The anatomy of a DQG certificate for trans-difluorodiazene (FNNF), (8e, 8o)

The model geometry is planar C2h, with these bond lengths in Å: N1–F1, N2–F2 1.35; N1–N2 1.22. Angle: F1–N1–N2 107°. Dihedral: F1–N1–N2–F2 180°. H is the Coulomb Hamiltonian of 8 electrons in the 8 natural orbitals of a ¹Ag CASSCF/cc-pVDZ solution, with 12 inner orbitals (5 ag, 1 bg, 1 au, 5 bu) kept full. This finite model is defined by its integrals in double precision, and its lower bounds say nothing about the continuum.

Orbitals (C2h labels; main atomic weights):
1 (ag): σ(N1–N2); N 2p 92%
2 (bu): σ(N–F); F 2p 55%, N 2p 41%
3 (ag): σ(N–F); F 2p 69%, N 2p 29%
4 (au): π(N1–N2); N 2p 98%
5 (bg): π*(N1–N2); N 2p 95%
6 (bu): σ*(N–F); F 2p 39%, N 2p 36%
7 (ag): mixed; N 2p 59%, F 2p 25%
8 (bu): σ*(N1–N2); N 2p 71%, N 2s 24%

The determinant Φ with occupations |22220000⟩ lies at −307.5967 hartree. E is H's lowest singlet eigenvalue, in millihartree (mEh) from there, and −E will be called the correlation energy. Which spin and symmetry blocks of the D, Q and G conditions carry the lower bound, and which squares hold its slack?

Energy bounds are rounded outwards (lower ones down, upper ones up). The gaps and percentages that follow come from the printed numbers, except the channels' shares in Φ and Ψ, which are rounded to add up to 100%.

⟨H⟩ is linear in the one- and two-electron density matrices (the moments), so its minimum under conditions that every state obeys is a lower bound, here certified in interval arithmetic. The minimizing moments are called the optimum. With annihilators a, occupations n = a†a and their total N, ⟨B†B⟩ ≥ 0 for any linear combination B of monomials aa (D), a†a† (Q) or a†a (G). For aaa (T1) or a†aa (T2), the three-electron terms cancel in ⟨B†B + BB†⟩ ≥ 0. T2′ is ⟨B†B + CC†⟩ ≥ 0, where C is of type a†aa and B adds single annihilators to it. The moments are spin-invariant, and obey the sum rules ⟨X(N − 8)⟩ = ⟨XS_z⟩ = 0 for X = 1 or a†a. So the 8 electrons form 10 singlet and 18 triplet pairs, as do the 8 holes. The singlet operators are P(p,q) = (a_p↑a_q↓ + a_q↑a_p↓)/√2, P(p,p) = a_p↑a_p↓ and C(p,q) = (a†_p↑a_q↑ + a†_p↓a_q↓)/√2, and the triplets are represented by R(p,q) = a_p↑a_q↑ and M(p,q) = a†_p↑a_q↓. Each condition thus splits into a singlet and a triplet channel, which are matrices with a row for each operator.

Full CI (480 ¹Ag functions) gives a state Ψ with the leading weights |22220000⟩ 0.908, |22202000⟩ 0.031, |21120110⟩ 0.017, |12211001⟩ 0.010, |22020200⟩ 0.0088, |20220200⟩ 0.0049 and occupations 1.976, 1.962, 1.954, 1.918, 0.081, 0.050, 0.035, 0.024. Ψ proves E ≤ −164.979 and is numerically exact, so a lower bound's gap to that is its own slack. DQG gives E ≥ −178.91 in 0.09 s, a gap of 13.931 mEh, or 8.4% of the correlation energy.

The multipliers found write H − L = Σ w B†B, with L the bound and w ≥ 0 in mEh, up to the sum rules and the spin average. So in Φ the squares add up to −L = 178.91 mEh. These are the largest, with the leading terms of each normalized B (all such details are uncertified).
block | terms of B that annihilate Φ | its other terms | w | ⟨B†B⟩ in Φ | product
G singlet Bu | 0.58 C(1,8) − 0.40 C(6,7) + 0.35 C(2,3) + … | 0.13 C(5,4) + 0.08 C(8,1) − 0.04 C(7,2) + … | 1902 | 0.025 | 47.6
G singlet Bu | 0.52 C(1,8) + 0.46 C(3,6) − 0.45 C(2,7) + … | 0.12 C(5,4) − 0.08 C(7,2) + 0.08 C(8,1) + 0.08 C(6,3) + … | 1234 | 0.033 | 40.7
G triplet Bu | 0.61 M(2,7) − 0.56 M(3,6) − 0.39 M(1,8) + … | 0.12 M(6,3) − 0.08 M(7,2) + 0.08 M(5,4) + 0.06 M(8,1) + … | 728 | 0.032 | 23.3
G singlet Ag | 0.53 C(2,6) − 0.50 C(3,7) + 0.32 C(8,8) + … | 0.30 C(1,1) − 0.26 C(3,3) − 0.20 C(2,2) + 0.16 C(4,4) + 0.08 C(6,2) + … | 1275 | 0.013 | 16.6
That is 72% of the sum.

In Ψ they add up to the gap, and the bound would be exact if every B annihilated Ψ. These are the largest there.
block | terms of B that annihilate Φ | its other terms | w | ⟨B†B⟩ in Ψ | product
G singlet Bu | 0.58 C(1,8) − 0.40 C(6,7) + 0.35 C(2,3) + … | 0.13 C(5,4) + 0.08 C(8,1) − 0.04 C(7,2) + … | 1902 | 0.00091 | 1.73
G singlet Bu | 0.78 C(4,5) + 0.38 C(2,7) − 0.24 C(2,3) + … | 0.10 C(5,4) − 0.05 C(6,3) + 0.05 C(8,1) − 0.03 C(7,2) + … | 282 | 0.0032 | 0.902
G triplet Bu | 0.61 M(2,7) − 0.56 M(3,6) − 0.39 M(1,8) + … | 0.12 M(6,3) − 0.08 M(7,2) + 0.08 M(5,4) + 0.06 M(8,1) + … | 728 | 0.0012 | 0.874
G singlet Bu | 0.52 C(1,8) + 0.46 C(3,6) − 0.45 C(2,7) + … | 0.12 C(5,4) − 0.08 C(7,2) + 0.08 C(8,1) + 0.08 C(6,3) + … | 1234 | 0.00062 | 0.765
That is 31% of the sum.

Each channel's share of those two sums, over all its squares before rounding, and the bound without it:
channel | rows | in Φ | in Ψ | E ≥ without it | factor on the gap
D singlet | 36 | 7% | 6% | −185.2 | ×1.45
D triplet | 28 | < 1% | 4% | −179.49 | ×1.04
Q singlet | 36 | 4% | 9% | −182.28 | ×1.24
Q triplet | 28 | < 1% | 3% | −178.97 | ×1.00
G singlet | 64 | 66% | 59% | −1092 | ×66.5
G triplet | 64 | 23% | 19% | −194.6 | ×2.13

Without the G singlet, the optimum violates G, for example on orbitals 4 [π(N1–N2)], 5 [π*(N1–N2)], 6 [σ*(N–F)] and 7 [mixed]. Take B₁ = a†₅↓a₄↓, B₂ = a†₄↑a₅↑ and B₃ = a†₆↓a₇↓.
rounded mean of | Ψ | optimum
B₁†B₁ = n₄↓(1−n₅↓) = n₄↓ − n₄↓n₅↓ | 0.958 | 0.739
B₂†B₂ = (1−n₄↑)n₅↑ = n₅↑ − n₄↑n₅↑ | 0.040 | 0.247
B₃†B₃ = (1−n₆↓)n₇↓ = n₇↓ − n₆↓n₇↓ | 0.017 | 0.080
B₁†B₂ = a†₄↓a₅↓a†₄↑a₅↑ = a†₄↑a†₄↓a₅↓a₅↑ | −0.177 | −0.431
B₁†B₃ = a†₄↓a₅↓a†₆↓a₇↓ = a†₄↓a†₆↓a₇↓a₅↓ | 0.001 | 0.255
B₂†B₃ = a†₅↑a₄↑a†₆↓a₇↓ = a†₅↑a†₆↓a₇↓a₄↑ | 0.000 | 0.137
For B = B₁ + B₂ − B₃, the last column gives ⟨B†B⟩ = 0.739 + 0.247 + 0.080 − 2×0.431 − 2×0.255 − 2×0.137 = −0.580, against 0.659 in Ψ.

Without the G triplet, the optimum violates G, for example on orbitals 4 [π(N1–N2)] and 5 [π*(N1–N2)]. Take B₁ = a†₅↑a₅↓ and B₂ = a†₄↑a₄↓.
rounded mean of | Ψ | optimum
B₁†B₁ = (1−n₅↑)n₅↓ = n₅↓ − n₅↑n₅↓ | 0.007 | 0.005
B₂†B₂ = (1−n₄↑)n₄↓ = n₄↓ − n₄↑n₄↓ | 0.007 | 0.004
B₁†B₂ = a†₅↓a₅↑a†₄↑a₄↓ = a†₄↑a†₅↓a₅↑a₄↓ | −0.006 | −0.009
In the last column the cross term's size exceeds the Cauchy–Schwarz limit √(0.005×0.004) = 0.004. For B = B₁ + B₂, ⟨B†B⟩ = 0.005 + 0.004 − 2×0.009 = −0.009, against 0.002 in Ψ.

Without the D singlet, the optimum violates D, for example on orbitals 4 [π(N1–N2)], 5 [π*(N1–N2)] and 6 [σ*(N–F)]. Take B₁ = a₄↓a₄↑, B₂ = a₅↓a₅↑ and B₃ = a₆↓a₆↑.
rounded mean of | Ψ | optimum
B₁†B₁ = n₄↑n₄↓ | 0.952 | 0.948
B₂†B₂ = n₅↑n₅↓ | 0.033 | 0.041
B₃†B₃ = n₆↑n₆↓ | 0.015 | 0.020
B₁†B₂ = a†₄↑a†₄↓a₅↓a₅↑ | −0.177 | −0.191
B₁†B₃ = a†₄↑a†₄↓a₆↓a₆↑ | −0.007 | −0.041
B₂†B₃ = a†₅↑a†₅↓a₆↓a₆↑ | 0.002 | −0.023
For B = B₁ + 3B₂ + 2B₃, the last column gives ⟨B†B⟩ = 0.948 + 9×0.041 + 4×0.020 − 6×0.191 − 4×0.041 − 12×0.023 = −0.189, against 0.243 in Ψ.

Without the Q singlet, the optimum violates Q, for example on orbitals 1 [σ(N1–N2)], 3 [σ(N–F)] and 6 [σ*(N–F)]. Take B₁ = a†₆↑a†₆↓, B₂ = a†₃↑a†₃↓ and B₃ = a†₁↑a†₁↓.
rounded mean of | Ψ | optimum
B₁†B₁ = (1−n₆↑)(1−n₆↓) = 1 − n₆↑ − n₆↓ + n₆↑n₆↓ | 0.965 | 0.966
B₂†B₂ = (1−n₃↑)(1−n₃↓) = 1 − n₃↑ − n₃↓ + n₃↑n₃↓ | 0.013 | 0.014
B₃†B₃ = (1−n₁↑)(1−n₁↓) = 1 − n₁↑ − n₁↓ + n₁↑n₁↓ | 0.005 | 0.006
B₁†B₂ = a₆↓a₆↑a†₃↑a†₃↓ = a†₃↑a†₃↓a₆↓a₆↑ | −0.095 | −0.109
B₁†B₃ = a₆↓a₆↑a†₁↑a†₁↓ = a†₁↑a†₁↓a₆↓a₆↑ | −0.013 | −0.070
B₂†B₃ = a₃↓a₃↑a†₁↑a†₁↓ = a†₁↑a†₁↓a₃↓a₃↑ | 0.001 | −0.005
For B = B₁ + 4B₂ + 4B₃, the last column gives ⟨B†B⟩ = 0.966 + 16×0.014 + 16×0.006 − 8×0.109 − 8×0.070 − 32×0.005 = −0.306, against 0.421 in Ψ.

Without the D triplet, the optimum violates D, for example on orbitals 1 [σ(N1–N2)] and 8 [σ*(N1–N2)]. For B = a₈↑a₁↑, B†B = n₁↑n₈↑ has the mean 0.0012 in Ψ, but −0.0004 in that optimum.

Dropping a single symmetry block of G gives these lower bounds, and factors on the gap.
symmetry | rows | singlet | triplet
Ag | 20 | −209.5 (×3.20) | −182.80 (×1.28)
Bg | 12 | −183.29 (×1.31) | −178.94 (×1.00)
Au | 12 | −182.54 (×1.26) | −178.91 (×1.00)
Bu | 20 | −1089 (×66.3) | −193.1 (×2.02)

Adding three-index channels to DQG, one at a time:
added | rows | E ≥ | gap closed | seconds
T1 doublet | 168 | −169.21 | 70% | 0.2
T1 quartet | 56 | −177.38 | 11% | 0.1
T2′ doublet | 520 | −165.551 | 96% | 0.9
T2′ quartet | 224 | −170.10 | 63% | 0.2
all four | 968 | −165.550 | 96% | 1.3